Critical couplings of the finite-range well r²(1 − r²)³, from Birman–Schwinger traces

In the continuum in three dimensions, H = −∇² − g v(r) (ħ = 1, mass ½), with v(r) = r²(1 − r²)³ for r < 1 and v = 0 beyond. Bound states with ℓ = 0 appear at couplings g₁ < g₂ < …. Bound the first two from the sums Tₙ = Σⱼ gⱼ⁻ⁿ, then repeat for ℓ = 1 and for ℓ = 2.

Bounds are rounded outwards (lower ones down, upper ones up). Percentages come from the printed numbers.

At zero energy the radial function is f, with f″ + 2f′/r = −g v f and f(0) = 1. It joins 1/r at r = 1 when the Jost function D(g) = f(1) + f′(1) vanishes. In f = Σ(−g)ⁿfₙ, with f₀ = 1, the step from v fₙ to fₙ₊₁ turns r^p into r^(p+2)/((p + 2)(p + 3)). With D = Σ(−g)ⁿdₙ, so that dₙ₊₁ = ∫₀¹ r v fₙ dr:

v f₀ = r² − 3r⁴ + 3r⁶ − r⁸
f₁ = r⁴/20 − r⁶/14 + r⁸/24 − r¹⁰/110
d₁ = 1/4 − 1/2 + 3/8 − 1/10 = 1/40 = 0.025
v f₁ = r⁶/20 − 31r⁸/140 + 341r¹⁰/840 − 1227r¹²/3080 + 689r¹⁴/3080 − 91r¹⁶/1320 + r¹⁸/110
f₂ = r⁸/1440 − 31r¹⁰/15400 + 341r¹²/131040 − 409r¹⁴/215600 + 689r¹⁶/837760 − 91r¹⁸/451440 + r²⁰/46200
d₂ = 4049/46569600 ≈ 0.00008694513
d₃ ≈ 1.179740×10⁻⁷, d₄ ≈ 8.503198×10⁻¹¹

Decimals are shown rounded, and later steps use unrounded values. D is the determinant Π(1 − g/gⱼ) of a positive kernel, so T₁ = d₁, T₂ = d₁T₁ − 2d₂, and so on by Newton's identities:

T₂ = 1/1600 − 4049/23284800 = 1313/2910600 ≈ 0.0004511097
T₃ = 1313/116424000 − 4049/1862784000 + 30451501/86040130176000 ≈ 9.458037×10⁻⁶
T₄ ≈ 2.364509×10⁻⁷ − 3.92218×10⁻⁸ + 2.9494×10⁻⁹ − 3.401×10⁻¹⁰ ≈ 1.998384×10⁻⁷

Positivity means Tₙ^(−1/n) < g₁ < Tₙ₋₁/Tₙ. By Bonferroni's inequalities, the first zero of D cut off at order n is a lower bound for odd n and an upper one for even n. A validated node count gives 47.297363 < g₁ < 47.297364, and brackets give each printed bound's relative error, from the middle of that interval.

n | Tₙ^(−1/n) | Tₙ₋₁/Tₙ | zero at order n
1 | 40.0 (15%) | none | 40.0 (15%)
2 | 47.08 (0.46%) | 55.5 (17%) | 48.02 (1.5%)
3 | 47.286 (0.024%) | 47.70 (0.85%) | 47.273 (0.052%)
4 | 47.29663 (0.0016%) | 47.329 (0.067%) | 47.29787 (0.0011%)

Four traces also define a 2×2 Ritz problem, (T₁ − gT₂)(T₃ − gT₄) = (T₂ − gT₃)², or g² − 1050.082g + 47441.38 = 0. Its roots G₁ ≈ 47.3102 and G₂ ≈ 1002.8 give g₁ ≤ 47.311, 2.3 times closer than T₃/T₄, and g₂ ≤ 1003. Taking G₂⁻⁴ ≈ 9.89×10⁻¹³ out of T₄ raises that trace's bound from 47.29663 to g₁ ≥ 47.29669, which removes 8.2% of its error. Taking G₁⁻² ≈ 0.00044678 out of T₂ gives g₂ ≥ 480, which is 11% below the node count's g₂ ≈ 536.99.

For ℓ = 1, the divisor is (p + 2)(p + 5) and D = f(1) + f′(1)/3:
v f₀ = r² − 3r⁴ + 3r⁶ − r⁸
f₁ = r⁴/28 − r⁶/18 + 3r⁸/88 − r¹⁰/130
d₁ = 1/12 − 1/6 + 1/8 − 1/30 = 1/120 ≈ 0.008333333
v f₁ = r⁶/28 − 41r⁸/252 + 569r¹⁰/1848 − 37519r¹²/120120 + 9313r¹⁴/51480 − 327r¹⁶/5720 + r¹⁸/130
f₂ = r⁸/2464 − 41r¹⁰/32760 + 569r¹²/332640 − 2207r¹⁴/1681680 + 9313r¹⁶/15649920 − 109r¹⁸/720720 + r²⁰/59800
d₂ = 11621/605404800 ≈ 0.00001919542
d₃ ≈ 2.029270×10⁻⁸, d₄ ≈ 1.225064×10⁻¹¹
T₂ = 1/14400 − 11621/302702400 = 47/1513512 ≈ 0.00003105360
T₃ = 47/181621440 − 11621/72648576000 + 276379351/4539882162816000 ≈ 1.596963×10⁻⁷
T₄ ≈ 1.33080224×10⁻⁹ − 5.9608697×10⁻¹⁰ + 1.6910580×10⁻¹⁰ − 4.900257×10⁻¹¹ ≈ 8.548185×10⁻¹⁰
Then g² − 2076.516g + 351604.7 = 0, so 184.94 ≤ g₁ ≤ 185.99 and, from T₂, 683 ≤ g₂ ≤ 1891.

For ℓ = 2, the divisor is (p + 2)(p + 7) and D = f(1) + f′(1)/5:
v f₀ = r² − 3r⁴ + 3r⁶ − r⁸
f₁ = r⁴/36 − r⁶/22 + 3r⁸/104 − r¹⁰/150
d₁ = 1/20 − 1/10 + 3/40 − 1/50 = 1/200 = 0.005
v f₁ = r⁶/36 − 17r⁸/132 + 853r¹⁰/3432 − 66241r¹²/257400 + 4347r¹⁴/28600 − 127r¹⁶/2600 + r¹⁸/150
f₂ = r⁸/3744 − 17r¹⁰/19800 + 853r¹²/700128 − 9463r¹⁴/9781200 + 207r¹⁶/457600 − 127r¹⁸/1076400 + r²⁰/75000
d₂ = 293/34320000 ≈ 8.537296×10⁻⁶
d₃ ≈ 7.333640×10⁻⁹, d₄ ≈ 3.783491×10⁻¹²
T₂ = 1/40000 − 293/17160000 = 17/2145000 ≈ 7.925408×10⁻⁶
T₃ = 17/429000000 − 293/6864000000 + 4594120343/208814926320000000 ≈ 1.894148×10⁻⁸
T₄ ≈ 9.470739×10⁻¹¹ − 6.766155×10⁻¹¹ + 3.666820×10⁻¹¹ − 1.513397×10⁻¹¹ ≈ 4.858007×10⁻¹¹
Then g² − 3536.244g + 1215648 = 0, so 378.7 ≤ g₁ ≤ 385.9 and, from T₂, 909 ≤ g₂ ≤ 3151.

In these two cases node counts give g₁ ≈ 185.06 and 379.86, and g₂ ≈ 830.48 and 1179.1, so g₂/g₁ goes from 11.4 to 4.49 and 3.10. Bargmann's 1/T₁ now falls short of g₁ by 35% and 47%, and T₂^(−1/2) by 3.0% and 6.5%. Since 385.9 < 480, the first ℓ = 2 level binds before the second ℓ = 0 level.